When does the finite-range well 1 − r³ first bind in the s wave? Pointwise and averaged bounds

Take H = −∇² − g v(r) (ħ = 1, mass ½) in the continuum in three dimensions, with v(r) = 1 − r³ for r < 1 and v = 0 beyond. Bound states with ℓ = 0 appear at g = g₁, g₂, …. Write the radial function at zero energy as f, and bound g₁ by iterating from f₀ = 1 − r/2. Compare the start 1 − r⁴/5, and the case of ℓ = 1.

Bounds are rounded outwards (lower ones down, upper ones up), and Temple's parameter ρ is rounded down. Errors and gaps come from the printed numbers.

Let h = Gf be the bounded solution of −h″ − 2h′/r = v f on r ≤ 1 with h′(1) = −h(1), which joins on to the radial function 1/r outside. G has a positive kernel and eigenvalues 1/gⱼ, so g₁ lies between the extremes of f/Gf for any positive f (Collatz–Wielandt). Put fₙ₊₁ = Gfₙ.

v f₀ = 1 − r/2 − r³ + r⁴/2
f₁ = 13/60 − r²/6 + r³/24 + r⁵/30 − r⁶/84
f₀/f₁ has an interior minimum just above 4.139 at r ≈ 0.46, and has its maximum 1/(13/60) = 60/13 ≈ 4.6154 at r = 0.
v f₁ = 13/60 − r²/6 − 7r³/40 + r⁵/5 − 3r⁶/56 − r⁸/30 + r⁹/84
f₂ = 6319/123200 − 13r²/360 + r⁴/120 + 7r⁵/1200 − r⁷/280 + r⁸/1344 + r¹⁰/3300 − r¹¹/11088
f₁/f₂ has an interior minimum just above 4.2148 at r ≈ 0.38, and has its maximum (19/168)/(247/9240) = 55/13 ≈ 4.2308 at r = 1.

G is symmetric, so aᵢ₊ⱼ = ∫₀¹ r² v fᵢ fⱼ dr depends only on i + j, and each aₖ/aₖ₊₁ is a Rayleigh quotient above g₁.
a₀ = 1/3 − 1/4 + 1/20 − 1/6 + 1/7 − 1/32 = 263/3360 ≈ 0.07827381
a₁ = 4453/240240 ≈ 0.01853563, a₀/a₁ = 37609/8906 ≈ 4.222883
a₂ ≈ 0.0043909046, a₁/a₂ ≈ 4.221370
a₃ ≈ 0.0010401828, a₂/a₃ ≈ 4.221282
a₄ ≈ 0.00024641436, a₃/a₄ ≈ 4.221275

Temple's inequality needs a number ρ ≤ g₂. Here Tr G = ∫₀¹ r v dr = 3/10 = 0.3, so g₁ ≤ a₁/a₂ ≤ 4.222 gives g₂ ≥ 1/(3/10 − 1/4.222) ≥ 15.8. With ρ = 15.8, g₁ ≥ (ρaₖ₊₁ − aₖ)/(ρaₖ₊₂ − aₖ₊₁) if the numerator is positive, and k = 0 gives about 0.214589/0.0508407. The row for fₙ gives the extremes of fₙ₋₁/fₙ, and then Temple's lower and Rayleigh's upper bound from the unrounded moments up to a₂ₙ, each pair with its relative gap.

iterate | least ratio | greatest | gap/g₁ | Temple | Rayleigh | gap/g₁
f₁ | 4.139 | 4.62 | 11% | 4.22081 | 4.221370 | 0.013%
f₂ | 4.2148 | 4.2308 | 0.38% | 4.2212726 | 4.22127506 | 0.000058%

A validated node count gives 4.221274345 < g₁ < 4.221274347, and g₂ ≈ 34.30. Measured from the middle of that interval, the last step divided the least ratio's error by 13 and Rayleigh's by 130. Knowing g₂ ≥ 34.2 would raise Temple's bound at f₂ to 4.22127412, and cut its error from 0.000041% to 5.4×10⁻⁶%.

Starting instead from f₀ = 1 − r⁴/5:
v f₀ = 1 − r³ − r⁴/5 + r⁷/5
f₁ = 13/45 − r²/6 + r⁵/30 + r⁶/210 − r⁹/450
f₀/f₁ has its minimum 1/(13/45) = 45/13 ≈ 3.4615 at r = 0, and has its maximum (4/5)/(83/525) = 420/83 ≈ 5.0602 at r = 1. Indeed f₀ − (45/13)f₁ = r²(525 − 182r² − 105r³ − 15r⁴ + 7r⁷)/910 ≥ 0.
v f₁ = 13/45 − r²/6 − 13r³/45 + r⁵/5 + r⁶/210 − r⁸/30 − 11r⁹/1575 + r¹²/450
f₂ = 197/2800 − 13r²/270 + r⁴/120 + 13r⁵/1350 − r⁷/280 − r⁸/15120 + r¹⁰/3300 + r¹¹/18900 − r¹⁴/94500
f₁/f₂ has its minimum (13/45)/(197/2800) = 7280/1773 ≈ 4.1060 at r = 0, and has its maximum (83/525)/(76673/2079000) = 328680/76673 ≈ 4.2868 at r = 1.
a₀ = 1/3 − 1/6 − 2/35 + 1/25 + 1/275 − 1/350 = 124/825 ≈ 0.1503030
a₁ ≈ 0.035209024, a₀/a₁ ≈ 4.268878
a₂ ≈ 0.0083301499, a₁/a₂ ≈ 4.226698
So a₁/a₂ gives g₁ ≤ 4.2267, an error of 0.13% instead of 0.0023%, and f₁/f₂ lies between 4.10 and 4.287, a gap of 4.4% instead of 0.38%.

For ℓ = 1, the radial function is r f, −h″ − 4h′/r = v f with h′(1) = −3h(1), and aᵢ₊ⱼ = ∫₀¹ r⁴ v fᵢ fⱼ dr. From f₀ = 1 − 3r/4:
v f₀ = 1 − 3r/4 − r³ + 3r⁴/4
f₁ = 7/120 − r²/10 + r³/24 + r⁵/40 − r⁶/72
f₀/f₁ has an interior minimum just above 15.3 at r ≈ 0.31, and has its maximum (1/4)/(1/90) = 45/2 = 22.5 at r = 1.
v f₁ = 7/120 − r²/10 − r³/60 + r⁵/8 − r⁶/18 − r⁸/40 + r⁹/72
f₂ = 971/277200 − 7r²/1200 + r⁴/280 + r⁵/2400 − r⁷/560 + r⁸/1584 + r¹⁰/5200 − r¹¹/11088
f₁/f₂ has an interior minimum just above 16.65 at r ≈ 0.051, and has its maximum (1/90)/(4363/7207200) = 80080/4363 ≈ 18.354 at r = 1.
a₀ = 1/5 − 1/4 + 9/112 − 1/8 + 1/6 − 9/160 = 53/3360 ≈ 0.01577381
a₁ = 4241/4804800 ≈ 0.0008826590, a₀/a₁ = 75790/4241 ≈ 17.87079
a₂ ≈ 0.00004994362, a₁/a₂ ≈ 17.67311
a₃ ≈ 2.833350×10⁻⁶, a₂/a₃ ≈ 17.62706
a₄ ≈ 1.608478×10⁻⁷, a₃/a₄ ≈ 17.61510
Tr G = 1/10 = 0.1 and g₁ ≤ a₁/a₂ ≤ 17.68 allow ρ = 23. Temple's quotient at f₂ is about 0.0000152234/(8.66150×10⁻⁷), so the moments give 17.575 ≤ g₁ ≤ 17.6151, while f₁/f₂ lies between 16.65 and 18.36. These gaps are 0.23% and 9.7% of the node count's g₁ ≈ 17.61.